When does the finite-range well 1/r^(3/2) first bind in four dimensions, ℓ = 0? Pointwise and averaged bounds

Take H = −∇² − g v(r) (ħ = 1, mass ½) in the continuum in four dimensions, with v(r) = 1/r^(3/2) for r < 1 and v = 0 beyond. Bound states with ℓ = 0 appear at g = g₁, g₂, …. Write the radial function at zero energy as f, and bound g₁ by iterating from f₀ = 1 − 2r/3. Compare the start 1 − r⁴/3, and the case of ℓ = 1.

Bounds are rounded outwards (lower ones down, upper ones up), and Temple's parameter ρ is rounded down. Errors and gaps come from the printed numbers.

Let h = Gf be the bounded solution of −h″ − 3h′/r = v f on r ≤ 1 with h′(1) = −2h(1), which joins on to the radial function 1/r² outside. G has a positive kernel and eigenvalues 1/gⱼ, so g₁ lies between the extremes of f/Gf for any positive f (Collatz–Wielandt). Put fₙ₊₁ = Gfₙ.

v f₀ = 1/r^(3/2) − 2/(3√r)
f₁ = 7/9 − 4√r/5 + 8r^(3/2)/63
f₀/f₁ has its minimum 1/(7/9) = 9/7 ≈ 1.2857 at r = 0, and has its maximum (1/3)/(11/105) = 35/11 ≈ 3.1818 at r = 1.
v f₁ = 7/(9r^(3/2)) − 4/(5r) + 8/63
f₂ = 43/105 − 28√r/45 + 4r/15 − r²/63
f₁/f₂ has its minimum (7/9)/(43/105) = 245/129 ≈ 1.8992 at r = 0, and has its maximum (11/105)/(4/105) = 11/4 = 2.75 at r = 1.
v f₂ = 43/(105r^(3/2)) − 28/(45r) + 4/(15√r) − √r/63
f₃ = 58/315 − 172√r/525 + 28r/135 − 16r^(3/2)/315 + 4r^(5/2)/2835
f₂/f₃ has its minimum (43/105)/(58/315) = 129/58 ≈ 2.2241 at r = 0, and has its maximum (4/105)/(206/14175) = 270/103 ≈ 2.6214 at r = 1. Then f₄ is found in the same way, but not written out.

G is symmetric, so aᵢ₊ⱼ = ∫₀¹ r³ v fᵢ fⱼ dr depends only on i + j, and each aₖ/aₖ₊₁ is a Rayleigh quotient above g₁.
a₀ = 2/5 − 8/21 + 8/81 = 334/2835 ≈ 0.1178131
a₁ = 14/45 − 4/15 − 4/27 + 52/315 − 16/945 = 2/45 ≈ 0.04444444, a₀/a₁ = 167/63 ≈ 2.650794
a₂ = 86/525 − 28/135 − 4/2205 + 14/135 − 122/2835 + 4/2079 = 18754/1091475 ≈ 0.01718225, a₁/a₂ = 24255/9377 ≈ 2.586648
a₃ = 116/1575 − 172/1575 + 32/1323 + 22/525 − 112/3645 + 4/567 − 4/25515 = 1198/178605 ≈ 0.006707539, a₂/a₃ = 84393/32945 ≈ 2.561633
a₄ = 559528/212837625 ≈ 0.002628896, a₃/a₄ = 2141425/839292 ≈ 2.551466

Temple's inequality needs a number ρ ≤ g₂. Here Tr G = ∫₀¹ r v dr/2 = 1, so g₁ ≤ a₁/a₂ ≤ 2.587 gives g₂ ≥ 1/(1 − 1/2.587) ≥ 1.63, which is no use, being below g₁. Likewise Tr G² = 1/5 = 0.2 gives g₂ ≥ 4.44. With ρ = 4.44, g₁ ≥ (ρaₖ₊₁ − aₖ)/(ρaₖ₊₂ − aₖ₊₁) if the numerator is positive, and k = 0 gives about 0.0795203/0.0318448. The row for fₙ gives the extremes of fₙ₋₁/fₙ, and then Temple's lower and Rayleigh's upper bound from the unrounded moments up to a₂ₙ, each pair with its relative gap.

iterate | least ratio | greatest | gap/g₁ | Temple | Rayleigh | gap/g₁
f₁ | 1.28 | 3.19 | 75% | 2.497 | 2.587 | 3.5%
f₂ | 1.89 | 2.75 | 34% | 2.5377 | 2.5515 | 0.54%
f₃ | 2.22 | 2.622 | 16% | 2.5430 | 2.5455 | 0.098%
f₄ | 2.39 | 2.575 | 7.3% | 2.54396 | 2.54440 | 0.017%

A validated node count gives 2.544154 < g₁ < 2.544155, and g₂ ≈ 5.955. Measured from the middle of that interval, the last step divided the least ratio's error by 2.1 and Rayleigh's by 5.5. Knowing g₂ ≥ 5.95 would raise Temple's bound at f₂ to 2.54383, and cut its error from 0.25% to 0.013%.

Starting instead from f₀ = 1 − r⁴/3:
v f₀ = 1/r^(3/2) − r^(5/2)/3
f₁ = 26/27 − 4√r/5 + 4r^(9/2)/351
f₀/f₁ has its minimum 1/(26/27) = 27/26 ≈ 1.0385 at r = 0, and has its maximum (2/3)/(34/195) = 65/17 ≈ 3.8235 at r = 1.
v f₁ = 26/(27r^(3/2)) − 4/(5r) + 4r³/351
f₂ = 22/39 − 104√r/135 + 4r/15 − 4r⁵/12285
f₁/f₂ has its minimum (26/27)/(22/39) = 169/99 ≈ 1.7071 at r = 0, and has its maximum (34/195)/(82/1365) = 119/41 ≈ 2.9024 at r = 1.
a₀ = 2/5 − 4/39 + 2/189 = 3784/12285 ≈ 0.3080179
a₁ = 52/135 − 4/15 − 4/81 + 488/12285 − 4/11583 = 376/3465 ≈ 0.1085137, a₀/a₁ = 5203/1833 ≈ 2.838516
a₂ = 44/195 − 104/405 + 8/105 − 44/1521 + 104/2835 − 2192/184275 + 8/847665 = 751384/18366075 ≈ 0.04091152, a₁/a₂ = 2740335/1033153 ≈ 2.652400
So a₁/a₂ gives g₁ ≤ 2.66, an error of 4.6% instead of 1.7%, and f₁/f₂ lies between 1.70 and 2.91, a gap of 48% instead of 34%.

For ℓ = 1, the radial function is r f, −h″ − 5h′/r = v f with h′(1) = −4h(1), and aᵢ₊ⱼ = ∫₀¹ r⁵ v fᵢ fⱼ dr. From f₀ = 1 − 4r/5:
v f₀ = 1/r^(3/2) − 4/(5√r)
f₁ = 11/30 − 4√r/9 + 16r^(3/2)/165
f₀/f₁ has its minimum 1/(11/30) = 30/11 ≈ 2.7273 at r = 0, and has its maximum (1/5)/(19/990) = 198/19 ≈ 10.421 at r = 1.
v f₁ = 11/(30r^(3/2)) − 4/(9r) + 16/165
f₂ = 167/1980 − 22√r/135 + 4r/45 − 4r²/495
f₁/f₂ has its minimum (11/30)/(167/1980) = 726/167 ≈ 4.3473 at r = 0, and has its maximum (19/990)/(13/5940) = 114/13 ≈ 8.7692 at r = 1.
a₀ = 2/9 − 16/55 + 32/325 = 958/32175 ≈ 0.02977467
a₁ = 11/135 − 4/45 − 4/75 + 112/1485 − 64/5775 = 17/4725 ≈ 0.003597884, a₀/a₁ = 20118/2431 ≈ 8.275607
a₂ = 167/8910 − 22/675 + 106/27225 + 44/2025 − 392/32175 + 32/37125 = 4787/10617750 ≈ 0.0004508488, a₁/a₂ = 267410/33509 ≈ 7.980244
a₃ = 917/267300 − 167/22275 + 167/45375 + 214/66825 − 176/43875 + 16/12285 − 8/160875 = 25651/445945500 ≈ 0.00005752048, a₂/a₃ = 201054/25651 ≈ 7.838057
a₄ ≈ 7.407094×10⁻⁶, a₃/a₄ = 7849206/1010767 ≈ 7.765594
Tr G³ = 1/360 ≈ 0.0027778 and g₁ ≤ a₁/a₂ ≤ 7.981 allow ρ = 10.7. Temple's quotient at f₂ is about 0.000164620/0.0000217354, so the moments give 7.57 ≤ g₁ ≤ 7.766, while f₁/f₂ lies between 4.34 and 8.77. These gaps are 2.6% and 58% of the node count's g₁ ≈ 7.682.